Critical couplings of two, three and many bosons with the attraction r·e^(−r) + r·e^(−4r)

In the 3D continuum (ħ = 1), N bosons have H = Σ pᵢ²/2 − gΣ v(rᵢⱼ), with v = r·e^(−r) + r·e^(−4r). Let g(N) be the infimum of the g at which H takes negative values. Bound g(3), and compare with g(2).

Final and intermediate bounds are rounded outwards (lower ones down, upper ones up), with the terms of ⟨v⟩ rounded down and the closing ranges of g inwards. Gaps come from the printed bounds.

1. Reduction to a pair. Since Σ pᵢ² ≥ Σ (pᵢ − pⱼ)²/N, H is at least 2/N of a sum of two-body Hamiltonians with coupling Ng/2. So g(N) ≥ 2g(2)/N. As v ≥ 0, by Birman and Schwinger 1/g(2) is the largest eigenvalue of the s-wave kernel K = √v(r)·min(r, r′)·√v(r′) on r > 0. No eigenvalue is negative, so the largest lies between tr K²/tr K and √(tr K²) ≤ tr K.

2. The trace. tr K = ∫rv dr = 2 + 1/32 = 65/32, so g(2) ≥ 0.4923 and g(3) ≥ 2·0.4923/3 = 0.3282.

3. The trace of the square. tr K² = 2∫vI dr, where I = ∫₀ʳ s²v ds = 771/128 − (6 + 6r + 3r² + r³)e^(−r) − (3/128 + 3r/32 + 3r²/16 + r³/4)e^(−4r). Collecting equal exponents, tr K² = 2(771/128 − 39/8 + 771/2048 − 0.3786375 − 39/32768) ≈ 2.29015. So 0.6607 ≤ 1/√(tr K²) ≤ g(2) ≤ tr K/tr K² ≤ 0.8870, and g(3) ≥ 2·0.6607/3 ≥ 0.4404.

4. Three bosons. In exp(−(1/8)(r₁₂ + r₁₃ + r₂₃)), integrating out the third particle gives r₁₂ the density (r²/56 + r³/224 + r⁴/2688)e^(−r/2), so ⟨v⟩ ≥ 0.021164 + 0.014109 + 0.003919 + 0.000261 + 0.000058 + 0.000005 = 0.039516. By parts, the kinetic energy for each pair is (1/8)⟨1/r⟩ = 5/224, and ⟨H⟩ < 0 once g⟨v⟩ exceeds it. So g(3) ≤ (5/224)/0.039516 ≤ 0.5649.

5. Many bosons. With all in e^(−r/3), r₁₂ has the density (r²/54 + r³/81 + 2r⁴/729)e^(−2r/3), so ⟨v⟩ ≥ 0.0144 + 0.02304 + 0.01536 + 0.000234 + 0.000133 + 0.000031 = 0.053198. The relative kinetic energy is (1/18)(N − 1), against gN(N − 1)⟨v⟩/2. So N·g(N) ≤ (1/9)/0.053198 ≤ 2.089, while step 1 gives N·g(N) ≥ 1.3214.

Result: 0.4404 ≤ g(3) ≤ 0.5649. Relative to the lower bound on g(2), 0.6607, the gaps are 35.8% (trace) and 18.8% (trace of the square). For 0.5649 < g < 0.6607, three bind and two don't. For 0.4178 < g < 0.4404, five have negative energy and three don't. Numerically g(2) ≈ 0.6711 (uncertified).

Second case. N bosons have H = Σ pᵢ²/2 − gΣ v(rᵢⱼ), with v = r·e^(−r) + 8r·e^(−4r).

1. Reduction to a pair. As in the last case.

2. The trace. tr K = ∫rv dr = 2 + 1/4 = 9/4, so g(2) ≥ 0.4444 and g(3) ≥ 2·0.4444/3 = 1111/3750 ≥ 0.2962.

3. The trace of the square. tr K² = 2∫vI dr, where I = ∫₀ʳ s²v ds = 99/16 − (6 + 6r + 3r² + r³)e^(−r) − (3/16 + 3r/4 + 3r²/2 + 2r³)e^(−4r). Collecting equal exponents, tr K² = 2(99/16 − 39/8 + 99/32 − 3.0291 − 39/512) = 2.60195625. So 0.6199 ≤ 1/√(tr K²) ≤ g(2) ≤ tr K/tr K² ≤ 0.8648, and g(3) ≥ 2·0.6199/3 ≥ 0.4132.

4. Three bosons. In exp(−(1/8)(r₁₂ + r₁₃ + r₂₃)), integrating out the third particle gives r₁₂ the density (r²/56 + r³/224 + r⁴/2688)e^(−r/2), so ⟨v⟩ ≥ 0.021164 + 0.014109 + 0.003919 + 0.002090 + 0.000464 + 0.000043 = 0.041789. By parts, the kinetic energy for each pair is (1/8)⟨1/r⟩ = 5/224, and ⟨H⟩ < 0 once g⟨v⟩ exceeds it. So g(3) ≤ (5/224)/0.041789 ≤ 0.5342.

5. Many bosons. With all in e^(−r/3), r₁₂ has the density (r²/54 + r³/81 + 2r⁴/729)e^(−2r/3), so ⟨v⟩ ≥ 0.0144 + 0.02304 + 0.01536 + 0.001874 + 0.001070 + 0.000254 = 0.055998. The relative kinetic energy is (1/18)(N − 1), against gN(N − 1)⟨v⟩/2. So N·g(N) ≤ (1/9)/0.055998 ≤ 1.985, while step 1 gives N·g(N) ≥ 1.2398.

Result: 0.4132 ≤ g(3) ≤ 0.5342. Relative to the lower bound on g(2), 0.6199, the gaps are 38.4% (trace) and 19.5% (trace of the square). For 0.5342 < g < 0.6199, three bind and two don't. For 0.397 < g < 0.4132, five have negative energy and three don't. Numerically g(2) ≈ 0.6327 (uncertified).

Third case. N bosons have H = Σ pᵢ²/2 − gΣ v(rᵢⱼ), with v = r·e^(−r) + 48r·e^(−4r).

1. Reduction to a pair. As in the last case.

2. The trace. tr K = ∫rv dr = 2 + 3/2 = 7/2, so g(2) ≥ 0.2857 and g(3) ≥ 2·0.2857/3 ≥ 0.1904.

3. The trace of the square. tr K² = 2∫vI dr, where I = ∫₀ʳ s²v ds = 57/8 − (6 + 6r + 3r² + r³)e^(−r) − (9/8 + 9r/2 + 9r² + 12r³)e^(−4r). Collecting equal exponents, tr K² = 2(57/8 − 39/8 + 171/8 − 18.1746 − 351/128) = 5.416425. So 0.4296 ≤ 1/√(tr K²) ≤ g(2) ≤ tr K/tr K² ≤ 0.6462, and g(3) ≥ 2·0.4296/3 = 0.2864.

4. Three bosons. In exp(−0.2(r₁₂ + r₁₃ + r₂₃)), integrating out the third particle gives r₁₂ the density (64r²/875 + 128r³/4375 + 256r⁴/65625)e^(−0.8r), so ⟨v⟩ ≥ 0.04180 + 0.03716 + 0.01376 + 0.03968 + 0.01322 + 0.00183 = 0.14745. By parts, the kinetic energy for each pair is 0.2⟨1/r⟩ = 2/35, and ⟨H⟩ < 0 once g⟨v⟩ exceeds it. So g(3) ≤ (2/35)/0.14745 ≤ 0.3876.

5. Many bosons. With all in e^(−r/2), r₁₂ has the density (r²/16 + r³/16 + r⁴/48)e^(−r), so ⟨v⟩ ≥ 0.02343 + 0.04687 + 0.03906 + 0.0288 + 0.02304 + 0.00768 = 0.16888. The relative kinetic energy is (1/8)(N − 1), against gN(N − 1)⟨v⟩/2. So N·g(N) ≤ (1/4)/0.16888 ≤ 1.481, while step 1 gives N·g(N) ≥ 0.8592.

Result: 0.2864 ≤ g(3) ≤ 0.3876. Relative to the lower bound on g(2), 0.4296, the gaps are 45.9% (trace) and 23.6% (trace of the square). For 0.3876 < g < 0.4296, three bind and two don't. For 0.2469 < g < 0.2864, six have negative energy and three don't. Numerically g(2) ≈ 0.4460 (uncertified).

Fourth case. N bosons have H = Σ pᵢ²/2 − gΣ v(rᵢⱼ), with v = r·e^(−r) − r·e^(−4r).

1. Reduction to a pair. As in the last case.

2. The trace. tr K = ∫rv dr = 2 − 1/32 = 63/32, so g(2) ≥ 0.5079 and g(3) ≥ 2·0.5079/3 ≥ 0.338.

3. The trace of the square. tr K² = 2∫vI dr, where I = ∫₀ʳ s²v ds = 765/128 − (6 + 6r + 3r² + r³)e^(−r) + (3/128 + 3r/32 + 3r²/16 + r³/4)e^(−4r). Collecting equal exponents, tr K² = 2(765/128 − 39/8 − 765/2048 + 0.3786375 − 39/32768) ≈ 2.2109. So 0.6725 ≤ 1/√(tr K²) ≤ g(2) ≤ tr K/tr K² ≤ 0.8905, and g(3) ≥ 2·0.6725/3 = 269/600 ≥ 0.448.

4. Three bosons. In exp(−(1/8)(r₁₂ + r₁₃ + r₂₃)), integrating out the third particle gives r₁₂ the density (r²/56 + r³/224 + r⁴/2688)e^(−r/2), so ⟨v⟩ ≥ 0.021164 + 0.014109 + 0.003919 − 0.000262 − 0.000059 − 0.000006 = 0.038865. By parts, the kinetic energy for each pair is (1/8)⟨1/r⟩ = 5/224, and ⟨H⟩ < 0 once g⟨v⟩ exceeds it. So g(3) ≤ (5/224)/0.038865 ≤ 0.575.

5. Many bosons. With all in e^(−r/3), r₁₂ has the density (r²/54 + r³/81 + 2r⁴/729)e^(−2r/3), so ⟨v⟩ ≥ 0.0144 + 0.02304 + 0.01536 − 0.000235 − 0.000134 − 0.000032 = 0.052399. The relative kinetic energy is (1/18)(N − 1), against gN(N − 1)⟨v⟩/2. So N·g(N) ≤ (1/9)/0.052399 ≤ 2.121, while step 1 gives N·g(N) ≥ 1.345.

Result: 0.448 ≤ g(3) ≤ 0.575. Relative to the lower bound on g(2), 0.6725, the gaps are 35.2% (trace) and 18.9% (trace of the square). For 0.575 < g < 0.6725, three bind and two don't. For 0.425 < g < 0.448, five have negative energy and three don't. Numerically g(2) ≈ 0.6822 (uncertified).